A lower bound from overlapping impurity models for a C₂₀H₁₂ hydrocarbon with one pentagon, three hexagons and one heptagon in the Hubbard model

The molecule is C₂₀H₁₂, with the SMILES C1=CC=C2C=C3C=CC4=CC=C5C=CC(=CC2=C1)C3=C54. Its 20 carbons, numbered in that order, have one π orbital each, and the 24 bonds are 1–2–…–18, 19–20, 1–18, 4–17, 6–19, 9–20, 12–20 and 15–19. The Hamiltonian is H = −t Σ hᵢⱼ + U Σ nᵢ↑nᵢ↓, where hᵢⱼ = Σσ (c†ᵢσ cⱼσ + h.c.) hops along a bond. Here t = 1 and U = 1, so energies are in units of t.

We bound E₀, the lowest energy of this finite lattice model with 20 π electrons, by writing H as small impurity models plus free electrons.

Bounds are rounded outwards (lower ones down, upper ones up). Gaps and their percentages come from the printed numbers.

The Hückel levels are −2.559, −2.235, −1.816, −1.801, −1.351, −1.247, −1, −0.935, −0.684, −0.325, 0.273, 0.504, 1, 1.100, 1.187, 1.540, 1.700, 1.925, 2.272 and 2.453, so 20 free electrons close a shell below a gap of 0.598. The best determinant found gives −22.886 and a matrix-product state of bond dimension 320 gives E₀ ≤ −23.181. The difference, 0.295, serves as the correlation energy.

Let P be the spin-summed density matrix of free electrons at a temperature τ. For τ = 0.3, the best of seven tried for single atoms, the chemical potential is −0.03 and the occupations, each rounded from its full value, are over 1.99 (×2), 1.99 (×2), 1.98, 1.97, 1.92, 1.91, 1.80, 1.46, 0.53, 0.29, 0.06, 0.05, 0.03, 0.01 (×2) and under 0.01 (×3). In P, atom i is tied to just one other orbital, its bath fᵢ ∝ Σ Pᵢⱼcⱼ over j ≠ i. Since n↑n↓ = 0.5(n − 1)² + 0.5(n − 1), we take from H, for each atom, the two-orbital piece 0.5(nᵢ − 1)² − vΣσ(c†ᵢσfᵢσ + h.c.) + a(nᵢ − 1) + b(Σσ f†ᵢσfᵢσ − 1), with fᵢ normalized. What remains has no interaction, and the lowest energies of all the parts add up to a lower bound, although the fᵢ overlap. A piece's lowest energy is taken over all electron numbers. Below, fᵢ is row i of 100P, rounded and without its smallest entries, for the first of the equivalent atoms; v, a and b are tuned; and the slack is the piece's mean in the symmetry-averaged trial state less its bound.

atoms | fᵢ ∝ | v | a | b | energy ≥ | slack
1, 2 | 66c₁₈ + 61c₂ − 21c₄ − 10c₁₆ + 6c₆ + 3c₁₄ + 3c₁₉ | 0.38 | 0.24 | 0.24 | −0.5501 | 0.027
3, 18 | 66c₂ + 55c₄ − 26c₁₈ − 11c₆ − 4c₁₆ + 3c₈ + 3c₁₅ | 0.35 | 0.26 | 0.24 | −0.4935 | 0.029
4, 17 | 55c₃ + 55c₅ + 47c₁₇ − 21c₁ − 10c₇ − 9c₁₅ − 9c₁₉ + 5c₉ − 4c₁₁ + 3c₆ + 3c₁₃ + 3c₁₆ | 0.54 | 0.15 | 0.12 | −0.8589 | 0.023
5, 16 | 55c₄ + 55c₆ − 13c₁₆ − 12c₈ − 10c₂ − 9c₁₅ + 7c₁₀ − 7c₂₀ + 5c₁₃ − 4c₁₂ + 4c₁₄ − 4c₁₈ + 4c₁₉ + 3c₁₇ | 0.25 | 0.27 | 0.19 | −0.3113 | 0.048
6, 15 | 55c₅ + 54c₇ + 48c₁₉ − 17c₉ − 11c₃ − 9c₁₆ − 9c₁₇ + 7c₁₁ + 6c₁ − 6c₁₄ + 4c₁₅ + 3c₄ − 3c₁₃ + 3c₁₈ | 0.51 | −0.04 | −0.07 | −0.8005 | 0.024
7, 14 | 68c₈ + 54c₆ − 19c₂₀ − 11c₁₀ − 10c₄ + 6c₁₃ − 6c₁₅ + 4c₁₁ + 4c₁₂ + 4c₁₆ + 3c₂ | 0.32 | 0.29 | 0.28 | −0.4381 | 0.049
8, 13 | 68c₇ + 55c₉ − 19c₁₉ − 14c₁₁ − 12c₅ − 6c₁₂ + 6c₁₄ + 5c₁₃ + 5c₁₆ + 3c₃ − 3c₁₅ + 3c₁₇ + 3c₂₀ | 0.4 | 0.16 | 0.12 | −0.5887 | 0.023
9, 12 | 55c₈ + 52c₁₀ + 48c₂₀ − 17c₆ − 10c₁₂ − 9c₁₁ − 6c₁₃ + 5c₄ + 4c₁₄ − 4c₁₆ | 0.37 | 0.27 | 0.35 | −0.5333 | 0.045
10, 11 | 67c₁₁ + 52c₉ − 14c₁₃ − 12c₂₀ − 11c₇ − 9c₁₂ + 7c₅ + 7c₁₅ − 6c₁₉ + 4c₁₄ − 4c₁₇ | 0.34 | 0.23 | 0.33 | −0.4835 | 0.035
19 | 55c₂₀ + 48c₆ + 48c₁₅ − 19c₈ − 19c₁₃ − 9c₄ − 9c₁₇ − 6c₁₀ − 6c₁₁ + 4c₅ + 4c₁₆ + 3c₁ + 3c₂ | 0.42 | 0.3 | 0.28 | −0.6266 | 0.027
20 | 55c₁₉ + 48c₉ + 48c₁₂ − 19c₇ − 19c₁₄ − 12c₁₀ − 12c₁₁ − 7c₅ − 7c₁₆ + 3c₈ + 3c₁₃ | 0.44 | 0.08 | 0.18 | −0.6680 | 0.027

The 20 pieces add up to at least −11.4104. H's one-body matrix less theirs has eigenvalues e = −2.1480, −1.7665, −1.3866, −1.3676, −0.9684, −0.8413, −0.6533, −0.5591, −0.3295, −0.3280, −0.3272, −0.3264, −0.2102, −0.1757, −0.1113, 0.2206, 0.4277, 0.5597, 0.9935 and 1.1975, and the remainder is Σ e(n − 1) over those orbitals. With 20 electrons Σ e(n − 1) is at least −12.597, so E₀ ≥ −12.597 − 11.4104 = −24.0074. The 20 pieces' slacks add up to 0.660, which is 80% of the 0.8264 between this and the upper bound. The pieces take so much hopping that the gap at the Fermi level shrinks from 0.598 to almost nothing in the remainder.

With P unrounded, τ sets how far the baths reach. A piece can also be a bond with its baths (orthogonalized to it and each other), any one-body terms and tuned shares of U. Each bound is found and verified in about 0.3 s for atoms and 1.6 s for bonds, and gaps are shares of the correlation energy.

τ | neighbours' share of Σ Pᵢⱼ², i ≠ j | E₀ ≥ from 20 atoms | gap | E₀ ≥ from 24 bonds | gap
0.1 | 84% | −24.075 | 303% | −23.530 | 118%
0.2 | 88% | −23.968 | 267% | −23.531 | 119%
0.3 | 91% | −23.959 | 264% | −23.545 | 123%
0.5 | 95% | −24.134 | 323% | −23.597 | 141%
0.7 | 97% | −24.350 | 396% | −23.671 | 166%
1 | 99% | −24.568 | 470% | −23.751 | 193%
2 | 99.9% | −24.815 | 554% | −23.847 | 226%

Without baths, the bounds and gaps are −27.774 (1557%) for atoms, −26.621 (1166%) for bonds, −25.243 (699%) for triples and −24.294 (377%) for connected sets of four. At best, −23.530 ≤ E₀ ≤ −23.181. At other U, the best of those temperatures give:

U | best determinant | E₀ ≤ | τ | E₀ ≥ from atoms | gap | τ | E₀ ≥ from bonds | gap
2 | −17.877 | −19.106 | 0.5 | −20.993 | 154% | 0.7 | −19.972 | 70%
4 | −10.441 | −13.022 | 1 | −16.486 | 134% | 1 | −14.490 | 57%
8 | −5.423 | −7.331 | 2 | −10.767 | 180% | 2 | −8.594 | 66%